Anticommuting sets for six Majorana fermions with eight couplings

The γᵢ are Hermitian, with γᵢγⱼ + γⱼγᵢ = 2δᵢⱼ, and act on 8 states, of both fermion parities. A string is a Hermitian product such as iγ₁γ₂, and squares to 1. Enclose the lowest eigenvalue E₀ of
  (a) H = iγ₃γ₅ − iγ₃γ₆ − γ₁γ₂γ₄γ₅ − γ₁γ₂γ₄γ₆ − γ₁γ₂γ₅γ₆ + γ₁γ₄γ₅γ₆ + γ₂γ₃γ₄γ₅ + γ₂γ₃γ₅γ₆
  (b) H = −iγ₃γ₅ + iγ₃γ₆ − γ₁γ₂γ₄γ₅ − γ₁γ₂γ₄γ₆ − γ₁γ₂γ₅γ₆ − γ₁γ₄γ₅γ₆ − γ₂γ₃γ₄γ₅ + γ₂γ₃γ₅γ₆

Bounds are rounded outwards (lower ones down, upper ones up). Percentages come from the rounded numbers as printed.

(a) Giving each term its own lowest eigenvalue, E₀ ≥ −8. These terms anticommute:
  iγ₃γ₅ with iγ₃γ₆, γ₁γ₂γ₄γ₅, γ₁γ₂γ₅γ₆, γ₁γ₄γ₅γ₆
  iγ₃γ₆ with γ₁γ₂γ₄γ₆, γ₁γ₂γ₅γ₆, γ₁γ₄γ₅γ₆, γ₂γ₃γ₄γ₅
  γ₁γ₂γ₄γ₅ with γ₁γ₂γ₄γ₆, γ₁γ₂γ₅γ₆, γ₁γ₄γ₅γ₆, γ₂γ₃γ₄γ₅
  γ₁γ₂γ₄γ₆ with γ₁γ₂γ₅γ₆, γ₁γ₄γ₅γ₆
  γ₁γ₂γ₅γ₆ with γ₁γ₄γ₅γ₆, γ₂γ₃γ₅γ₆
  γ₂γ₃γ₄γ₅ with γ₂γ₃γ₅γ₆
A sum Σ aP of mutually anticommuting strings squares to Σ a², so it is at least −√(Σ a²). Splitting the terms into such groups,
  iγ₃γ₅ − γ₁γ₂γ₄γ₅ ≥ −√(1 + 1) = −√2
  γ₂γ₃γ₄γ₅ + γ₂γ₃γ₅γ₆ ≥ −√(1 + 1) = −√2
  −iγ₃γ₆ − γ₁γ₂γ₄γ₆ − γ₁γ₂γ₅γ₆ + γ₁γ₄γ₅γ₆ ≥ −√(1 + 1 + 1 + 1) = −2
and E₀ ≥ −2 − 2√2 ≥ −4.8285.

Putting a = ⟨P⟩ gives Σ⟨P⟩² ≤ 1 on any such set. These inequalities can be added with weights, even where the sets overlap. The weighted sets
  1 × {γ₂γ₃γ₄γ₅, γ₂γ₃γ₅γ₆}
  1 × {iγ₃γ₅, γ₁γ₂γ₄γ₅, γ₁γ₂γ₅γ₆, γ₁γ₄γ₅γ₆}
  1 × {iγ₃γ₆, γ₁γ₂γ₄γ₆, γ₁γ₂γ₅γ₆, γ₁γ₄γ₅γ₆}
add up to ⟨iγ₃γ₅⟩² + ⟨iγ₃γ₆⟩² + ⟨γ₁γ₂γ₄γ₅⟩² + ⟨γ₁γ₂γ₄γ₆⟩² + 2⟨γ₁γ₂γ₅γ₆⟩² + 2⟨γ₁γ₄γ₅γ₆⟩² + ⟨γ₂γ₃γ₄γ₅⟩² + ⟨γ₂γ₃γ₅γ₆⟩² ≤ 3. By Cauchy–Schwarz, with each squared coupling divided by its coefficient in that sum,
  ⟨H⟩² ≤ 3·(1 + 1 + 1 + 1 + 1/2 + 1/2 + 1 + 1) = 21,
so E₀ ≥ −√21 ≥ −4.5826.

For an upper bound, start from the state with iγ₂γ₄ = 1, iγ₃γ₅ = iγ₁γ₆ = −1. With c = cos θ and s = sin θ, U = exp(iθG/2) has U†PU = cP + i·sPG if P anticommutes with G. Apply U in turn for
  G = iγ₁γ₃, c₁ = 4/5, s₁ = −3/5
  G = iγ₄γ₆, c₂ = 4/5, s₂ = −3/5
  G = iγ₂γ₅, c₃ = 15/17, s₃ = 8/17
  G = iγ₄γ₅, c₄ = 24/25, s₄ = −7/25
Only products of the fixed strings have nonzero means in the starting state, so ⟨iγ₃γ₅⟩ = −c₁c₃c₄ + s₁s₂s₄ = −8271/10625, ⟨iγ₃γ₆⟩ = ⟨γ₁γ₂γ₄γ₅⟩ = −s₁c₂ = 12/25, ⟨γ₁γ₂γ₄γ₆⟩ = c₁c₃c₄ − s₁s₂s₄ = 8271/10625, ⟨γ₁γ₂γ₅γ₆⟩ = s₁s₂c₄ + c₁c₃s₄ = 1572/10625, ⟨γ₁γ₄γ₅γ₆⟩ = −c₁s₃ = −32/85, ⟨γ₂γ₃γ₄γ₅⟩ = −c₁c₂ = −16/25, ⟨γ₂γ₃γ₅γ₆⟩ = c₁s₂c₄ − s₁c₃s₄ = −6471/10625. This gives ⟨H⟩ = −8271/10625 − 12/25 − 12/25 − 8271/10625 − 1572/10625 − 32/85 − 16/25 − 6471/10625 = −9117/2125 ≤ −4.2903.

Hence −4.5826 ≤ E₀ ≤ −4.2903, a gap of 6.8% of the trial energy's depth below the spectrum's mean (at 0). Numerically (uncertified) E₀ ≈ −4.3166, so the lower bound has 91% of the slack. In the numerical ground state the sets have Σ⟨P⟩² ≈ 0.78, 1.00, 1.00. Equality in the bound would need, among other things, ⟨γ₁γ₂γ₅γ₆⟩ ≈ 0.33, ⟨γ₂γ₃γ₄γ₅⟩ ≈ −0.65 and ⟨iγ₃γ₆⟩ ≈ 0.65, where that state has 0.16, −0.51 and 0.53.

(b) Term by term, E₀ ≥ −8. Grouping the terms,
  −iγ₃γ₅ − γ₁γ₂γ₄γ₅ ≥ −√(1 + 1) = −√2
  −γ₂γ₃γ₄γ₅ + γ₂γ₃γ₅γ₆ ≥ −√(1 + 1) = −√2
  iγ₃γ₆ − γ₁γ₂γ₄γ₆ − γ₁γ₂γ₅γ₆ − γ₁γ₄γ₅γ₆ ≥ −√(1 + 1 + 1 + 1) = −2
and E₀ ≥ −2 − 2√2 ≥ −4.8285.

The weighted sets
  1 × {γ₂γ₃γ₄γ₅, γ₂γ₃γ₅γ₆}
  1 × {iγ₃γ₅, γ₁γ₂γ₄γ₅, γ₁γ₂γ₅γ₆, γ₁γ₄γ₅γ₆}
  1 × {iγ₃γ₆, γ₁γ₂γ₄γ₆, γ₁γ₂γ₅γ₆, γ₁γ₄γ₅γ₆}
add up to ⟨iγ₃γ₅⟩² + ⟨iγ₃γ₆⟩² + ⟨γ₁γ₂γ₄γ₅⟩² + ⟨γ₁γ₂γ₄γ₆⟩² + 2⟨γ₁γ₂γ₅γ₆⟩² + 2⟨γ₁γ₄γ₅γ₆⟩² + ⟨γ₂γ₃γ₄γ₅⟩² + ⟨γ₂γ₃γ₅γ₆⟩² ≤ 3. By Cauchy–Schwarz,
  ⟨H⟩² ≤ 3·(1 + 1 + 1 + 1 + 1/2 + 1/2 + 1 + 1) = 21,
so E₀ ≥ −√21 ≥ −4.5826.

For an upper bound, start from the state with iγ₂γ₄ = iγ₃γ₅ = 1, iγ₁γ₆ = −1. Apply U in turn for
  G = iγ₁γ₃, c₁ = 4/5, s₁ = 3/5
  G = iγ₄γ₅, c₂ = 21/29, s₂ = 20/29
  G = iγ₂γ₅, c₃ = 15/17, s₃ = −8/17
  G = iγ₄γ₆, c₄ = 24/25, s₄ = 7/25
Then ⟨iγ₃γ₅⟩ = ⟨γ₁γ₂γ₄γ₆⟩ = c₁c₂c₃ = 252/493, ⟨iγ₃γ₆⟩ = −s₁c₄ − c₁s₂s₄ = −2648/3625, ⟨γ₁γ₂γ₄γ₅⟩ = s₁c₄ + c₁s₂s₄ = 2648/3625, ⟨γ₁γ₂γ₅γ₆⟩ = c₁s₂c₄ − s₁s₄ = 1311/3625, ⟨γ₁γ₄γ₅γ₆⟩ = −c₁c₂s₃ = 672/2465, ⟨γ₂γ₃γ₄γ₅⟩ = c₁c₄ − s₁s₂s₄ = 2364/3625, ⟨γ₂γ₃γ₅γ₆⟩ = −s₁s₂c₄ − c₁s₄ = −2252/3625. This gives ⟨H⟩ = −252/493 − 2648/3625 − 2648/3625 − 252/493 − 1311/3625 − 672/2465 − 2364/3625 − 2252/3625 ≤ −4.3909.

Hence −4.5826 ≤ E₀ ≤ −4.3909, a gap of 4.4% of the trial energy's depth below the spectrum's mean (at 0). Numerically E₀ ≈ −4.5517, so the upper bound has 84% of the slack. In the ground state the sets have Σ⟨P⟩² ≈ 0.99, 1.00, 1.00. Equality in the bound would need, among other things, ⟨iγ₃γ₆⟩ ≈ −0.65, ⟨γ₁γ₂γ₄γ₅⟩ ≈ 0.65 and ⟨γ₂γ₃γ₄γ₅⟩ ≈ 0.65, where that state has −0.59, 0.59 and 0.62.